Order of two Bloch levels at Γ in a body-centred cubic lattice with space group Ia3̄d

A particle in the infinite continuum has H = −∇² + V, with

V = 2.5 C₁ − C₂
C₁ = sin 2x cos y sin z + cyclic
C₂ = cos 4x cos 2y − cos 4x cos 2z + cyclic

Lengths are in units of a/2π and energies of (2πħ/a)²/2m, for a cube of side a. Reciprocal vectors G = (h, j, l) have integer entries with h + j + l even, and |G|² = h² + j² + l².

At Bloch vector k = (0, 0, 0), sector A is even under (x, y, z) → (−x, y, z + π), and odd under (x + π, −y, z) and (−z + π/2, y + π/2, −x + 3π/2). Sector B is odd under (−y + 3π/2, −x + π/2, z + π/2), (−x, y, z + π) and (z + π/2, y + π/2, x + π/2). Bound their lowest levels, E_A and E_B, and Δ = E_B − E_A. “+ cyclic” adds the two images, under x → y → z → x, of all the terms before it in its sum.

Bounds are rounded outwards (lower ones down, upper ones up), and each term in a sum's upper bound is rounded up. Percentages, and bounds on Δ for this V, come from the printed numbers.

Term by term V ≥ −(2.5×3 + 1×6) = −13.5, and subdividing the cell proves V ≥ v = −4.48.

Sector A has symmetrized waves of kinetic energy 2, 4, 6, …, of which 14 are needed.

function | kinetic energy t | mean square
f₁ = sin x cos z | 2 | 1/4
f₂ = sin 2y | 4 | 1/2
f₃ = sin 2x sin y sin z + cos x cos y sin 2z | 6 | 1/4
f₄ = cos 2x sin 2y − sin 2y cos 2z | 8 | 1/2
f₅ = sin 3x cos z − sin x cos 3z | 10 | 1/2
f₆ = cos 2x sin 2y cos 2z | 12 | 1/8
f₇ = sin 3x cos 2y cos z + sin x cos 2y cos 3z | 14 | 1/4
f₈ = cos 3x cos y sin 2z − sin 2x sin y sin 3z | 14 | 1/4
f₉ = sin 3x cos 3z | 18 | 1/4
f₁₀ = sin x cos 4y cos z | 18 | 1/8
f₁₁ = sin 5x cos z + sin x cos 5z | 26 | 1/2
f₁₂ = sin 3x cos 4y cos z − sin x cos 4y cos 3z | 26 | 1/4
f₁₃ = sin 5x cos 2y cos z − sin x cos 2y cos 5z | 30 | 1/4
f₁₄ = sin 5x cos 3z − sin 3x cos 5z | 34 | 1/2

C₁f₁ = (1/4) f₂ + (1/4) f₃ − (1/4) f₄ − (1/4) f₆ − (1/4) f₈
C₂f₁ = (1/4) f₅ − (1/2) f₇ + (1/2) f₉ + f₁₀ − (1/4) f₁₁ − (1/2) f₁₂ + (1/2) f₁₃ − (1/4) f₁₄
Vf₁ = 0.625 f₂ + 0.625 f₃ − 0.625 f₄ − 0.25 f₅ − 0.625 f₆ + 0.5 f₇ − 0.625 f₈ − 0.5 f₉ − f₁₀ + 0.25 f₁₁ + 0.5 f₁₂ − 0.5 f₁₃ + 0.25 f₁₄

So f₁ has energy θ = 2, and squared couplings (after normalization) w₂ = 0.625²×2 = 0.78125, w₃ = 0.625² = 0.390625, w₄ = 0.625²×2 = 0.78125, w₅ = 0.25²×2 = 0.125, w₆ = 0.625²/2 = 0.1953125, w₇ = 0.5² = 0.25, w₈ = 0.625² = 0.390625, w₉ = 0.5² = 0.25, w₁₀ = 1²/2 = 0.5, w₁₁ = 0.25²×2 = 0.125, w₁₂ = 0.5² = 0.25, w₁₃ = 0.5² = 0.25 and w₁₄ = 0.25²×2 = 0.125. W = V − v is nonnegative with mean 4.48 in f₁, so Cauchy–Schwarz gives W ≥ |Wf₁⟩⟨Wf₁|/⟨f₁, Wf₁⟩ (Aronszajn). This rank-one term lifts the lowest level of −∇² + v from −2.48 to at least E, for any E between that and the next level, −0.48, at which Σ w/(t + v − E) ≤ 4.48²/(E + 2.48) − 4.48. At E = −0.62 the left side is 0.78125/0.14 + 0.390625/2.14 + 0.78125/4.14 + 0.125/6.14 + 0.1953125/8.14 + 0.640625/10.14 + 0.75/14.14 + 0.375/22.14 + 0.25/26.14 + 0.125/30.14 ≤ 5.581 + 0.183 + 0.189 + 0.021 + 0.024 + 0.064 + 0.054 + 0.017 + 0.010 + 0.005 = 6.148 and the right is at least 6.31, so E_A ≥ −0.62. V averages 0 in f₂, so f₁ + u f₂ has energy (2 + 2.5 u + 8 u²)/(1 + 2 u²), and u = −0.27 gives E_A ≤ 1.67.

Sector B starts at t = 2, 10, 12, …, of which ten are needed.

function | t | mean square
g₁ = sin(x + y) + sin(x − y) + cyclic | 2 | 3
g₂ = sin 3x cos y − cos 3x sin z + cyclic | 10 | 3/2
g₃ = sin 2x sin 2y sin 2z | 12 | 1/8
g₄ = cos 3x cos 2y sin z + sin 3x cos y cos 2z + cyclic | 14 | 3/4
g₅ = cos 4x sin y cos z + cyclic | 18 | 3/8
g₆ = sin(3x + 3y) + sin(3x − 3y) + cyclic | 18 | 3
g₇ = sin 5x cos y + cos 5x sin z + cyclic | 26 | 3/2
g₈ = cos 4x sin 3y cos z − cos 4x sin y cos 3z + cyclic | 26 | 3/4
g₉ = cos 5x cos 2y sin z − sin 5x cos y cos 2z + cyclic | 30 | 3/4
g₁₀ = sin 5x cos 3y − cos 5x sin 3z + cyclic | 34 | 3/2

C₁g₁ = (1/2) g₁ + (1/2) g₂ + (3/2) g₃ − (1/2) g₄
C₂g₁ = −(1/2) g₂ + g₄ − 2 g₅ − (1/2) g₆ + (1/2) g₇ + g₈ + g₉ + (1/2) g₁₀
Vg₁ = 1.25 g₁ + 1.75 g₂ + 3.75 g₃ − 2.25 g₄ + 2 g₅ + 0.5 g₆ − 0.5 g₇ − g₈ − g₉ − 0.5 g₁₀

Here θ = 2 + 1.25 = 3.25, and w₂ = 1.75²/2 = 1.53125, w₃ = 3.75²/24 = 0.5859375, w₄ = 2.25²/4 = 1.265625, w₅ = 2²/8 = 0.5, w₆ = 0.5² = 0.25, w₇ = 0.5²/2 = 0.125, w₈ = 1²/4 = 0.25, w₉ = 1²/4 = 0.25 and w₁₀ = 0.5²/2 = 0.125. Now W has mean 5.73, and E = 2.46 lies between −2.48 and 5.52. The sum is 1.53125/3.06 + 0.5859375/5.06 + 1.265625/7.06 + 0.75/11.06 + 0.375/19.06 + 0.25/23.06 + 0.125/27.06 ≤ 0.501 + 0.116 + 0.180 + 0.068 + 0.020 + 0.011 + 0.005 = 0.901, against 5.73²/4.94 − 5.73 ≥ 0.916, so E_B ≥ 2.46. V averages −0.5 in g₂, so g₁ + u g₂ has energy (3.25 + 1.75 u + 4.75 u²)/(1 + 0.5 u²), and u = −0.27 gives E_B ≤ 3.02.

So far 0.79 ≤ Δ ≤ 3.64, which already puts A lower. Now let P project on a sector's n functions of least kinetic energy, listed above or not. Ritz's upper bound ignores the rest. Schur's lower bound keeps the couplings to them, but lowers V to −4.48 among them. Aronszajn's lowers W = V + 4.48 ≥ 0 to WP(PWP)⁻¹PW, and also bounds the second level, which Temple's inequality needs.

sector | n | Ritz (upper) | Schur | Aronszajn | Temple | (upper − best lower)/splitting | time
A | 1 | 2.00 | −0.83 | −0.62 | no bound | 196% | 5 ms
A | 3 | 1.65 | 1.18 | 1.25 | −0.23 | 30% | 4 ms
A | 9 | 1.501 | 1.435 | 1.437 | 0.961 | 4.8% | 6 ms
A | 20 | 1.464 | 1.446 | 1.447 | 1.258 | 1.3% | 8 ms
A | 44 | 1.44905 | 1.44883 | 1.44883 | 1.44404 | 0.016% | 13 ms
A | 99 | 1.4488540 | 1.4488492 | 1.4488492 | 1.4486710 | 0.00036% | 34 ms
B | 1 | 3.25 | 2.37 | 2.47 | 1.51 | 58% | 4 ms
B | 3 | 2.98 | 2.64 | 2.66 | 2.45 | 24% | 4 ms
B | 8 | 2.797 | 2.786 | 2.786 | 2.752 | 0.82% | 5 ms
B | 19 | 2.78808 | 2.78767 | 2.78767 | 2.78483 | 0.031% | 6 ms
B | 42 | 2.7877077 | 2.7877064 | 2.7877065 | 2.7876906 | 9.0×10⁻⁵% | 9 ms

Hence 1.3388525 ≤ Δ ≤ 1.3388585, and A is lower. Among all the levels at this k (uncertified), E_A is shared by bands 7 to 9 and E_B is band 13.

First-order perturbation theory gives Δ = 1.25. Second order gives 2 − 0.78125/2 − 0.390625/4 − 0.78125/6 − 0.125/8 − 0.1953125/10 − 0.640625/12 − 0.75/16 − 0.375/24 − 0.25/28 − 0.125/32 ≈ 1.2176 for A, which is provably too low, by about 17% of |Δ|. For B it gives 3.25 − 1.53125/8 − 0.5859375/10 − 1.265625/12 − 0.75/16 − 0.375/24 − 0.25/28 − 0.125/32 ≈ 2.8192, which is provably too high, by about 2.4% of |Δ|.

By Hellmann–Feynman, ⟨C⟩ is a level's slope in that term's amplitude. Every term has mean 0 in f₁. The means in the converged states are uncertified, and the last column is proved.

term | mean in state A | in g₁ | in state B | Δ without the term
C₁ | −0.31 | 1/2 | 0.27 | [−0.00107, −0.00106]
C₂ | 0.15 | 0 | 0.39 | [1.56, 1.57]

Removing C₁ reverses the order.